Closed-form bounds for a C₂₂H₁₆ hydrocarbon with four hexagons in the Hubbard model

The molecule is C₂₂H₁₆, with the SMILES C=Cc1ccc2cc3c(-c4ccccc4)cccc3cc2c1. Its 22 carbons, numbered in that order, have one π orbital each, and the 25 bonds are 1–2–…–15, 16–17–…–22, 3–22, 6–21, 8–19, 9–16 and 10–15. The Hamiltonian is H = −t Σ hᵢⱼ + U Σ nᵢ↑nᵢ↓, where hᵢⱼ = Σσ (c†ᵢσ cⱼσ + h.c.) hops along a bond. Here t = 1 and U = 4, so energies are in units of t.

We bracket E₀, the lowest energy of this finite lattice model with 22 π electrons, from the bond graph and its spectrum. Working figures are rounded, while bounds come from interval arithmetic.

Bounds are rounded outwards (lower ones down, upper ones up), and working figures to the nearest. Gaps and percentages come from the printed bounds, and a percentage after “at least” is rounded down.

The graph is bipartite, with the 11 atoms 1, 3, 5, 7, 9, 11, 13, 15, 17, 19 and 21 on one sublattice and 11 on the other, so by Lieb's theorem the ground state has spin 0. Its adjacency matrix A has no zero eigenvalues, and the eigenvalues are ±x, where y = x² solves y¹¹ − 25y¹⁰ + 265y⁹ − … − 64 = 0. So x = 2.4791, 2.2187, 1.9757, 1.6431, 1.4797, 1.2078, 1.1495, 1, 0.8638, 0.6928 and 0.3645. Dropping the repulsion gives E₀ ≥ −2Σx ≥ −30.150.

At half filling the repulsion equals 2Σ(nᵢ − 1)². Give each atom all of its repulsion and half of each hop. Its d neighbours act as one orbital with hopping √d/2, so that star's lowest energy is 1 − √(1 + d). With one of degree 1, 14 of degree 2 and seven of degree 3, E₀ ≥ −0.4143 − 14×0.7321 − 7×1.0000 = −17.6637.

Langer and Mattis's bound splits H − 22 by spin, into two copies of Tσ + Σsᵢ(nᵢσ − ½), where Tσ is one spin's hopping and sᵢ = 2nᵢ,−σ − 1 = ±1 is conserved. With s the diagonal matrix of those signs, each is at least −½tr√(A² + 1 − (As + sA)). Changing sign on one sublattice reverses only the last term, so by concavity it can be dropped:
E₀ ≥ 22 − tr√(A² + 1) ≈ 22 − 2(2.6732 + 2.4336 + 2.2144 + 1.9235 + 1.7859 + 1.5681 + 1.5236 + 1.4142 + 1.3214 + 1.2165 + 1.0644) = −16.2776, and the certified bound is E₀ ≥ −16.278.

For upper bounds, let the two spins fill the negative levels of −A with opposite staggered potentials ±Δ. At Δ = 1.5, with ω = √(x² + Δ²), each eigenvalue ±x contributes −x²/ω to the hopping energy and Δ/ω to the total staggered moment.

x | eigenvalues | ω | x²/ω | Δ/ω
2.4791 | 2 | 2.8976 | 2.1210 | 0.5177
2.2187 | 2 | 2.6782 | 1.8380 | 0.5601
1.9757 | 2 | 2.4806 | 1.5736 | 0.6047
1.6431 | 2 | 2.2248 | 1.2135 | 0.6742
1.4797 | 2 | 2.1070 | 1.0392 | 0.7119
1.2078 | 2 | 1.9258 | 0.7575 | 0.7789
1.1495 | 2 | 1.8898 | 0.6992 | 0.7937
1.0000 | 2 | 1.8028 | 0.5547 | 0.8320
0.8638 | 2 | 1.7309 | 0.4311 | 0.8666
0.6928 | 2 | 1.6523 | 0.2905 | 0.9078
0.3645 | 2 | 1.5437 | 0.0861 | 0.9717

The hopping energy is −21.2088, and the moment per atom is m = 0.74721. Each atom's double occupancy is (1 − mᵢ²)/4, and uneven moments only lower the total, so this spin-density wave's repulsion is at most 22(1 − m²) ≈ 9.7169, and E₀ ≤ −11.491. A self-consistent unrestricted determinant reaches −11.538, with |n↑ − n↓| = 0.87 (1), 0.78 (20, 22), 0.77 (2, 4, 5, 7, 16, 18), 0.76 (11, 12, 13, 14, 15, 17), 0.68 (8, 9, 10) and 0.67 (3, 6, 19, 21) on the atoms in brackets.

A product of singlets puts the six-electron ground state on the hexagons {3, 4, 5, 6, 21, 22}, {8, 9, 16, 17, 18, 19} and {10, 11, 12, 13, 14, 15} (at most −3.6687 each) and the two-electron one on 1–2 (2 − √8 = −0.8284), and leaves one electron on each of atoms 7 and 20. The other six bonds average to zero, so E₀ ≤ −11.834.

With the product of singlets, −16.278 ≤ E₀ ≤ −11.834, a gap of 38% of that state's binding energy from separate atoms. A matrix-product state of bond dimension 200 reaches −14.145, so at least 52% of that gap is on the upper side. Redoing the closed-form constructions at other U, with Δ retuned (to 0, the free determinant, for U ≤ 2), gives:

U | E₀ ≥ | ≤ spin-density wave | ≤ product of singlets | gap to the best of these
0.5 | −27.565 | −27.399 | −23.591 | 0.61%
1 | −25.294 | −24.649 | −21.364 | 2.6%
2 | −21.542 | −19.149 | −17.464 | 12%
8 | −10.535 | −6.107 | −6.616 | 59%
16 | −5.925 | −3.106 | −3.427 | 73%